E⊗e Jahn–Teller model with spin–orbit splitting and split frequencies: fifth level of a sector

A doublet (σz = ±1, σ₊ = σ₋† = |↑⟩⟨↓|) couples to the two circular components a and b of an untruncated vibration. In units of a's quantum,
H = a†a + 1.25b†b + 0.1σz + 0.4(aσ₊ + a†σ₋) + 0.4(b†σ₊ + bσ₋).
Enclose the fifth-lowest eigenvalue E among the states that H connects to |0,0,↓⟩ (no quanta in a, none in b).

Bounds are rounded outwards (lower ones down, upper ones up). Gaps come from the printed numbers.

aσ₊ annihilates |0,0,↓⟩, and b†σ₊ and a†σ₋ alternately generate |0,0,↓⟩, |0,1,↑⟩, |1,1,↓⟩, |1,2,↑⟩, |2,2,↓⟩, …. In this chain d(n) = ⟨n|H|n⟩ and β(n) = ⟨n−1|H|n⟩², counting sites from 0.
|j,j,↓⟩: d(2j) = j + 1.25j − 0.1 = 2.25j − 0.1, β(2j) = 0.16j.
|j,j+1,↑⟩: d(2j+1) = j + 1.25(j+1) + 0.1 = 2.25j + 1.35, β(2j+1) = 0.16(j+1).
Thus d = −0.1, 1.35, 2.15, 3.6, 4.4, 5.85, 6.65, 8.1, … and β = 0, 0.16, 0.16, 0.32, 0.32, 0.48, 0.48, 0.64, ….

For any weight q > 0, a link can lower the energy by at most qψ(n)² + (β/q)ψ(n−1)², by a completed square. So H ≥ diag R, with R(n) = d(n) − q(n) − β(n+1)/q(n+1) and q(0) = 0. For the tail, q(2j) = 0.5j and q(2j+1) = 0.32(j+1) give
R(2j) = 2.25j − 0.1 − 0.5j − 0.5 = 1.75j − 0.6,
R(2j+1) = 2.25j + 1.35 − 0.32(j+1) − 0.32 = 1.93j + 0.71.
Beyond site 8, R(n) ≥ R(10) = 8.15 ≥ x = 4.444, so there the pivots of H − x, eliminated inwards by p(n) = d(n) − x − β(n+1)/p(n+1), are at least q(n). From q(9) = 1.6, rounding down:
p(8): 4.456 − 0.8/1.6 → 3.956
p(7): 3.656 − 0.64/3.956 → 3.494
p(6): 2.206 − 0.64/3.494 → 2.022
p(5): 1.406 − 0.48/2.022 → 1.168
p(4): −0.044 − 0.48/1.168 → −0.455
p(3): −0.844 + 0.32/0.455 → −0.141
p(2): −2.294 + 0.32/0.141 → −0.025
p(1): −3.094 + 0.16/0.025 → 3.306
p(0): −4.544 − 0.16/3.306 → −4.593
With four negative pivots, Sylvester's law of inertia allows at most four levels below x, so E ≥ 4.444.

Cutting the chain after site 8 can only raise each level (Ritz). At x = 4.446, rounding up:
p(8): 4.454 → 4.454
p(7): 3.654 − 0.64/4.454 → 3.511
p(6): 2.204 − 0.64/3.511 → 2.022
p(5): 1.404 − 0.48/2.022 → 1.167
p(4): −0.046 − 0.48/1.167 → −0.457
p(3): −0.846 + 0.32/0.457 → −0.145
p(2): −2.296 + 0.32/0.145 → −0.089
p(1): −3.096 + 0.16/0.089 → −1.298
p(0): −4.546 + 0.16/1.298 → −4.422
Five are negative, so E < 4.446.

Likewise, with more digits and enough sites to converge, for levels 1 to 6:
level | uncoupled | lower | upper
1 | −0.1 | −0.2076 | −0.2075
2 | 1.35 | 1.2552 | 1.2553
3 | 2.15 | 2.1323 | 2.1324
4 | 3.6 | 3.4376 | 3.4377
5 | 4.4 | 4.4447 | 4.4448
6 | 5.85 | 5.6379 | 5.6380
Levels 2 and 3 stay at least 0.877 apart.

Levels 4 to 6 have the mean spacing D ≈ 1.10. Each row is a separate certificate, whose pivots keep more digits than the worked ones.
last site kept | lower (pivots) | upper (chain cut there) | gap/D | time
4 | 4.39 | 4.73 | 0.31 | 4 ms
5 | 4.429 | 4.482 | 0.048 | 3 ms
6 | 4.437 | 4.449 | 0.011 | 3 ms
7 | 4.44460 | 4.44494 | 3.1e-4 | 3 ms
9 | 4.44478915 | 4.44478943 | 2.5e-7 | 3 ms
10 | 4.4447893206 | 4.4447893288 | 7.5e-9 | 4 ms

The uncertified eigenvector's largest weights are 48% on |2,2,↓⟩, 31% on |1,2,↑⟩ and 17% on |2,3,↑⟩, with ⟨a†a⟩ ≈ 1.69, ⟨b†b⟩ ≈ 2.17 and ⟨σz⟩ ≈ −0.038.